What does it cost to align the spins of Pd³⁵⁺?

Pd³⁵⁺ (sodium-like palladium) has 11 electrons and a fixed nucleus, with H = Σᵢ(−½∇ᵢ² − 46/rᵢ) + W (continuum, nonrelativistic, atomic units), where W sums 1/rᵢⱼ over 55 pairs. Bound the lowest energy E(S) at total spin S = 1/2, 3/2, 5/2, 7/2, 9/2 and 11/2, and compare it with the ground state's, E₀.

Bounds, including those on the percentage cost of full polarization, are rounded outwards (lower ones down, upper ones up). Gaps and percentages come from the printed numbers.

The Hartree–Fock determinant [Ne] 3s ²S gives E₀ ≤ −3924.6. A multiplet of spin S or more has a component with 11/2 + S electrons up and 11/2 − S down, which fill levels separately. Without W, shell n holds n² of each at −1058/n²:

S | up, by shell | down, by shell | Σ 1/(2n²) | E(S) ≥
1/2 | 1 + 4 + 1 | 1 + 4 | 37/18 | −4349.6
3/2 | 1 + 4 + 2 | 1 + 3 | 143/72 | −4202.7
5/2 | 1 + 4 + 3 | 1 + 2 | 23/12 | −4055.7
7/2 | 1 + 4 + 4 | 1 + 1 | 133/72 | −3908.8
9/2 | 1 + 4 + 5 | 1 | 16/9 | −3761.8
11/2 | 1 + 4 + 6 | 0 | 4/3 | −2821.4

This already excludes S ≥ 7/2 for the ground state. Smearing the 11 electrons to Gaussians of width s lowers their repulsion, and their difference from a screening charge (charges q shaped like exp(−r²/a²)) has a positive Coulomb energy. Dropping that square gives Onsager's inequality W ≥ Σᵢu(rᵢ) − D, with u(r) = maxₛ[Σq erf(r/√(a² + s²))/r − 1/(√(2π)s)] and D = ΣΣqq′/√(π(a² + a′²)). That leaves independent electrons, whose lowest levels we add up. In −½∇² − 46/r + u with no condition on the spin, (q, a) = (1.7, 0.033), (6.1, 0.098), (3.1, 0.22) gives D ≤ 432.33 and, per electron, the lower bounds 1s² −954.64, 2s² −200.91, 2p⁶ −194.15, 3s −82.06, so E₀ ≥ −3558.06 − 432.33 ≥ −3990.4.

Refitting the screening for each S, and taking a determinant of that spin, brackets each excitation energy:

S | determinant | E(S) ≤ | E(S) ≥ | E(S) − E₀
1/2 | [Ne] 3s | −3924.6 | −3990.4 | 0 to 65.8
3/2 | 1s² 2s² 2p⁵ 3s 3p | −3813.8 | −3875.0 | 49.6 to 176.6
5/2 | 1s² 2s² 2p⁴ 3s 3p² | −3701.1 | −3757.3 | 167.3 to 289.3
7/2 | 1s² 2s² 2p³ 3s 3p³ | −3586.6 | −3637.2 | 287.4 to 403.8
9/2 | 1s² 2s 2p³ 3s 3p³ 3d | −3461.9 | −3507.0 | 417.6 to 528.5
11/2 | 1s 2s 2p³ 3s 3p³ 3d² | −2576.1 | −2605.2 | 1319.4 to 1414.3

Here are the certificates for four of these rows. For S = 1/2, (q, a) = (1.7, 0.033), (6.1, 0.098), (3.1, 0.22) and D ≤ 432.33 (the unrounded sum of self-energies near 34.9, 151, 17.4 and cross terms near 113, 26.7, 88.6). For S = 3/2, (q, a) = (1.8, 0.034), (5.7, 0.1), (3.5, 0.26) and D ≤ 403.97 (the unrounded sum of self-energies near 38.0, 130, 18.8 and cross terms near 110, 27.1, 80.8). For S = 7/2, (q, a) = (1.8, 0.034), (4.2, 0.1), (4.9, 0.28) and D ≤ 336.76 (the unrounded sum of self-energies near 38.0, 70.4, 34.2 and cross terms near 80.8, 35.3, 78.1). For S = 11/2, (q, a) = (1.3, 0.047), (3.4, 0.11), (6.3, 0.28) and D ≤ 267.41 (the unrounded sum of self-energies near 14.3, 41.9, 56.6 and cross terms near 41.7, 32.5, 80.3). Lower bounds on the filled levels:

subshell | S = 1/2 | S = 3/2 | S = 7/2 | S = 11/2
1s | 1↑ 1↓ −954.64 | 1↑ 1↓ −958.88 | 1↑ 1↓ −969.97 | 1↑ −989.69
2s | 1↑ 1↓ −200.91 | 1↑ 1↓ −203.17 | 1↑ 1↓ −208.96 | 1↑ −214.82
2p | 3↑ 3↓ −194.15 | 3↑ 2↓ −196.80 | 3↑ −203.61 | 3↑ −211.06
3s | 1↑ −82.06 | 1↑ −82.61 | 1↑ −84.47 | 1↑ −85.85
3p | empty | 1↑ −80.30 | 3↑ −82.42 | 3↑ −84.11
3d | empty | empty | empty | 2↑ −80.92

So E(1/2) ≥ −3558.06 − 432.33 ≥ −3990.4, E(3/2) ≥ −3471.01 − 403.97 ≥ −3875.0, E(7/2) ≥ −3300.42 − 336.76 ≥ −3637.2 and E(11/2) ≥ −2337.71 − 267.41 ≥ −2605.2. As −3875.0 > −3924.6, every ground state of Pd³⁵⁺ has S = 1/2. Between neighbouring rows the bounds prove E(1/2) < E(3/2), E(3/2) < E(5/2), E(5/2) < E(7/2), E(7/2) < E(9/2) and E(9/2) < E(11/2).

Each gap, split by evaluating the steps in the determinant, against its exchange energy X (uncertified):

S | gap | smearing loss | dropped square | the rest | X | gap/X
1/2 | 65.8 | 31.2 | 34.0 | 0.6 | 77.3 | 0.85
3/2 | 61.2 | 28.9 | 31.8 | 0.5 | 73.4 | 0.83
5/2 | 56.2 | 26.6 | 29.1 | 0.5 | 70.3 | 0.80
7/2 | 50.6 | 23.8 | 26.4 | 0.4 | 68.3 | 0.74
9/2 | 45.1 | 21.0 | 23.6 | 0.5 | 68.1 | 0.66
11/2 | 29.1 | 11.3 | 17.5 | 0.3 | 58.8 | 0.49

From S = 1/2 to 11/2 the antiparallel pairs, which no Fermi hole keeps apart, go from 30 to 0, and the smearing loss from 40% to 19% of X. Full polarization costs between 33.6% and 35.5% of the total binding energy.